A one-dimensional mixture of four Bose gases and one Fermi gas with contact repulsion

Spinless particles fill an infinite line, with ħ = 1, total density 1 and pair potentials λc δ(x − x′). We bound the ground-state energy per particle, E, at λ = 0.05, 0.1, 0.5 and 5.

Species | Density | Mass | c with A | c with B | c with C | c with D | c with E
A (boson) | 0.2 | 1 | 8 | 3 | 1 | 0 | 0
B (boson) | 0.2 | 0.5 | 3 | 4 | 2 | 3 | 2
C (boson) | 0.1 | 4 | 1 | 2 | 2 | 4 | 1
D (boson) | 0.2 | 1 | 0 | 3 | 4 | 4 | 1
E (fermion) | 0.3 | 4 | 0 | 2 | 1 | 1 | –

Bounds on E and e(γ) are rounded outwards (lower ones down, upper ones up). Gaps come from the printed numbers.

A Lieb–Liniger gas of density n, inverse mass μ and coupling g has the energy density μn³e(γ)/2, with γ = g/(μn). Here e rises from γ at weak coupling to π²/3, and is enclosed from its integral equation, at the unrounded γ. The lowest state of any symmetry is bosonic, so this is a lower bound for any set of species that share μ and g. Split H into such pieces, where the μ's of those that hold a species add to at most its 1/mass, and the g's of those that hold a pair to at most its λc. The pieces' energies add to a lower bound. Like fermions never meet, so their coupling counts as ∞.

λ | Piece | n | μ | g | γ | e(γ) ≥ | Energy
0.05 | BCDE | 0.8 | 0.053 | 0.05 | 1.18 | 0.7238 | 0.00982
0.05 | ABC | 0.5 | 0.197 | 0.05 | 0.508 | 0.3706 | 0.00456
0.05 | BD | 0.4 | 0.78 | 0.1 | 0.321 | 0.2501 | 0.00624
0.05 | A | 0.2 | 0.803 | 0.35 | 2.18 | 1.110 | 0.00357
0.05 | D | 0.2 | 0.167 | 0.05 | 1.50 | 0.8610 | 0.00058
0.05 | E | 0.3 | 0.197 | ∞ | ∞ | 3.289 | 0.00875
So E ≥ 0.0335. Unused coupling: AB 0.1, BE 0.05, CD 0.15.
0.1 | BCDE | 0.8 | 0.093 | 0.1 | 1.34 | 0.7969 | 0.01897
0.1 | ABC | 0.5 | 0.157 | 0.1 | 1.27 | 0.7663 | 0.00752
0.1 | BD | 0.4 | 0.76 | 0.2 | 0.658 | 0.4590 | 0.01116
0.1 | A | 0.2 | 0.843 | 0.7 | 4.15 | 1.615 | 0.00545
0.1 | D | 0.2 | 0.147 | 0.1 | 3.40 | 1.452 | 0.00085
0.1 | E | 0.3 | 0.157 | ∞ | ∞ | 3.289 | 0.00697
So E ≥ 0.0509. Unused coupling: AB 0.2, BE 0.1, CD 0.3.
0.5 | BCDE | 0.8 | 0.25 | 0.5 | 2.50 | 1.211 | 0.0775
0.5 | AB | 0.4 | 0.983 | 0.85 | 2.16 | 1.105 | 0.0348
0.5 | BD | 0.4 | 0.745 | 0.647 | 2.17 | 1.108 | 0.0264
0.5 | A | 0.2 | 0.017 | 3.15 | 926 | 3.275 | 0.0002
0.5 | B | 0.2 | 0.022 | 0.003 | 0.682 | 0.4725 | 0.00004
0.5 | D | 0.2 | 0.005 | 0.853 | 853 | 3.274 | 0.0001
So E ≥ 0.139. Unused coupling: AB 0.65, AC 0.5, BC 0.5, BD 0.353, BE 0.5, CC 0.5, CD 1.5.
5 | BCDE | 0.8 | 0.25 | 5 | 25.0 | 2.823 | 0.1807
5 | AB | 0.4 | 1 | 8.3 | 20.8 | 2.741 | 0.0877
5 | BD | 0.4 | 0.75 | 6.66 | 22.2 | 2.772 | 0.0665
So E ≥ 0.334. Unused coupling: AA 31.7, AB 6.7, AC 5, BB 0.04, BC 5, BD 3.34, BE 5, CC 5, CD 15, DD 8.34.

From above, a group of species shares one Lieb–Liniger wavefunction, with μ averaged over its particles and g over its pairs. Groups that overlap are independent, and add the mean field λc n n′ for each two of their species. Separate domains divide the line; n is then the density inside one, and its energy is weighted by its share.

λ | Group | Domain (share) | n | μ | g | γ | e(γ) ≤ | Energy
0.05 | A | 1 (1) | 0.2 | 1 | 0.4 | 2.00 | 1.051 | 0.00420
0.05 | BCD | 1 (1) | 0.5 | 1.25 | 0.164 | 0.262 | 0.2098 | 0.01639
0.05 | E | 1 (1) | 0.3 | 0.25 | ∞ | ∞ | 3.290 | 0.01110
Mean field adds 0.01750, so E ≤ 0.0492.
0.1 | A | 1 (1) | 0.2 | 1 | 0.8 | 4.00 | 1.585 | 0.00634
0.1 | BCD | 1 (1) | 0.5 | 1.25 | 0.328 | 0.525 | 0.3812 | 0.02978
0.1 | E | 1 (1) | 0.3 | 0.25 | ∞ | ∞ | 3.290 | 0.01110
Mean field adds 0.03500, so E ≤ 0.0823.
0.5 | A | 1 (0.6) | 1/3 | 1 | 4 | 12.0 | 2.435 | 0.0271
0.5 | D | 1 (0.6) | 1/3 | 1 | 2 | 6.00 | 1.919 | 0.0213
0.5 | E | 1 (0.6) | 0.5 | 0.25 | ∞ | ∞ | 3.290 | 0.0308
0.5 | BC | 2 (0.4) | 0.75 | 17/12 | 13/9 | 1.36 | 0.8037 | 0.0961
Mean field adds 0.0500, so E ≤ 0.226.
5 | A | 1 (0.6) | 1/3 | 1 | 40 | 120 | 3.183 | 0.0354
5 | DE | 1 (0.6) | 5/6 | 0.55 | ∞ | ∞ | 3.290 | 0.3141
5 | B | 2 (0.32) | 0.625 | 2 | 20 | 16.0 | 2.609 | 0.2038
5 | C | 3 (0.08) | 1.25 | 0.25 | 10 | 32.0 | 2.916 | 0.0570
So E ≤ 0.611.

Method | λ = 0.05 | λ = 0.1 | λ = 0.5 | λ = 5
E ≥, pieces of one species (0.05 s per λ) | 0.0209 | 0.0270 | 0.045 | 0.061
E ≥, pieces of up to two species (0.1 s) | 0.0294 | 0.0425 | 0.103 | 0.216
E ≥, pieces of up to three species (0.2 s) | 0.0320 | 0.0477 | 0.126 | 0.297
E ≥, pieces of up to four species (0.2 s) | 0.0335 | 0.0509 | 0.139 | 0.334
E ≥, pieces of up to five species (0.2 s) | 0.0335 | 0.0509 | 0.139 | 0.334
E ≤, all independent | 0.0505 | 0.0861 | 0.341 | 3.012
E ≤, one group | 1.4805 | 1.4805 | 1.481 | 1.481
E ≤, all apart | 0.1384 | 0.2098 | 0.518 | 1.055
E ≤, best grouping | 0.0492 | 0.0823 | 0.226 | 0.611
best gap/upper bound | 32% | 38% | 38% | 45%